A decomino in the magnetic field B = 2.5

■ · · · ·
■ ■ ■ ■ ·
■ ■ ■ ■ ■

These unit squares have the origin at the picture's lower left corner. Bound the lowest eigenvalue λ₁ of the continuum (−i∇ − A)², with curl A = B and hard walls.

Bounds, including that on |A|, are rounded outwards (lower ones down, upper ones up). Percentages come from the printed bounds.

The flux is 2.5×10/2π = 3.98 quanta. Take A = B(−0.1x − 0.7y + 1, 0.3x + 0.1y − 0.6).

hull corner | A/B | squared
(0, 0) | (1, −0.6) | 1.36
(5, 0) | (0.5, 0.9) | 1.06
(5, 1) | (−0.2, 1) | 1.04
(4, 2) | (−0.8, 0.8) | 1.28
(1, 3) | (−1.2, 0) | 1.44
(0, 3) | (−1.1, −0.3) | 1.3

So |A| ≤ 1.2B, and by the triangle inequality no √λₙ moves faster than 1.2 per unit of B. If the bound so carried for level n exceeds Ritz value n − 1, Lehmann–Goerisch restores tight lower bounds below n. Each step thus spends at least one level. At B = 0, where Lehmann–Goerisch starts the chain from Liu's bound on a higher level, 3.0223 ≤ λ₁ ≤ 3.0225. Each row carries one bound to the next field, checks it against the Ritz value below it, and encloses λ₁ there.

at the old B | new B | carried bound | Ritz | λ₁
λ₃₅ ≥ 53.13 | 0.02 | (√53.13 − 0.024)² ≥ 52.78 | λ₃₄ ≤ 52.01 | 3.022 to 3.023
λ₂₉ ≥ 45.96 | 0.04 | (√45.96 − 0.024)² ≥ 45.63 | λ₂₈ ≤ 44.14 | 3.022 to 3.023
λ₂₇ ≥ 42.98 | 0.06 | (√42.98 − 0.024)² ≥ 42.66 | λ₂₆ ≤ 41.89 | 3.022 to 3.023
λ₂₃ ≥ 39.78 | 0.16 | (√39.78 − 0.12)² ≥ 38.28 | λ₂₂ ≤ 37.25 | 3.025 to 3.026
λ₂₂ ≥ 36.97 | 0.24 | (√36.97 − 0.096)² ≥ 35.81 | λ₂₁ ≤ 35.09 | 3.028 to 3.029
λ₂₀ ≥ 34.24 | 0.34 | (√34.24 − 0.12)² ≥ 32.85 | λ₁₉ ≤ 32.15 | 3.034 to 3.035
λ₁₉ ≥ 31.87 | 0.44 | (√31.87 − 0.12)² ≥ 30.52 | λ₁₈ ≤ 30.30 | 3.042 to 3.043
λ₁₈ ≥ 30.00 | 0.5 | (√30.00 − 0.072)² ≥ 29.21 | λ₁₇ ≤ 28.90 | 3.048 to 3.049
λ₁₇ ≥ 28.62 | 0.64 | (√28.62 − 0.168)² ≥ 26.85 | λ₁₆ ≤ 26.57 | 3.065 to 3.066
λ₁₆ ≥ 26.39 | 0.7 | (√26.39 − 0.072)² ≥ 25.65 | λ₁₅ ≤ 25.48 | 3.073 to 3.074
λ₁₅ ≥ 25.26 | 0.78 | (√25.26 − 0.096)² ≥ 24.30 | λ₁₄ ≤ 23.99 | 3.085 to 3.086
λ₁₄ ≥ 23.84 | 0.84 | (√23.84 − 0.072)² ≥ 23.14 | λ₁₃ ≤ 22.82 | 3.095 to 3.097
λ₁₂ ≥ 22.46 | 1 | (√22.46 − 0.192)² ≥ 20.67 | λ₁₁ ≤ 20.36 | 3.126 to 3.127
λ₁₁ ≥ 20.34 | 1.28 | (√20.34 − 0.336)² ≥ 17.42 | λ₁₀ ≤ 17.17 | 3.192 to 3.193
λ₉ ≥ 16.84 | 1.52 | (√16.84 − 0.288)² ≥ 14.55 | λ₈ ≤ 14.47 | 3.261 to 3.262
λ₈ ≥ 14.41 | 1.6 | (√14.41 − 0.096)² ≥ 13.69 | λ₇ ≤ 13.62 | 3.286 to 3.287
λ₇ ≥ 13.52 | 1.78 | (√13.52 − 0.216)² ≥ 11.97 | λ₆ ≤ 11.78 | 3.348 to 3.349
λ₆ ≥ 11.75 | 1.82 | (√11.75 − 0.048)² ≥ 11.42 | λ₅ ≤ 11.27 | 3.363 to 3.364
λ₅ ≥ 11.21 | 2 | (√11.21 − 0.216)² ≥ 9.810 | λ₄ ≤ 9.688 | 3.432 to 3.433
λ₄ ≥ 9.622 | 2.38 | (√9.622 − 0.456)² ≥ 7.000 | λ₃ ≤ 6.959 | 3.597 to 3.598
λ₃ ≥ 6.890 | 2.5 | (√6.890 − 0.144)² ≥ 6.154 | λ₂ ≤ 4.903 | 3.65528 to 3.65544

After 21 steps with 1041 quintic functions (7.2 s), 3.65528 ≤ λ₁ ≤ 3.65544, a width of 0.025% of the magnetic shift, which is about 3.65544 − 3.0223 = 0.63314. Also 4.901 ≤ λ₂ ≤ 4.903. The Landau bound λ₁ ≥ B reaches 68% of λ₁, and the diamagnetic bound, which is the field-free 3.0223, reaches 83%. Uncertified, the field-free state has the position covariance C ≈ [0.574, −0.016; −0.016, 0.135], so its shift B² det C/tr C ≈ 0.681 in the best linear gauge is 1.08 times the true one.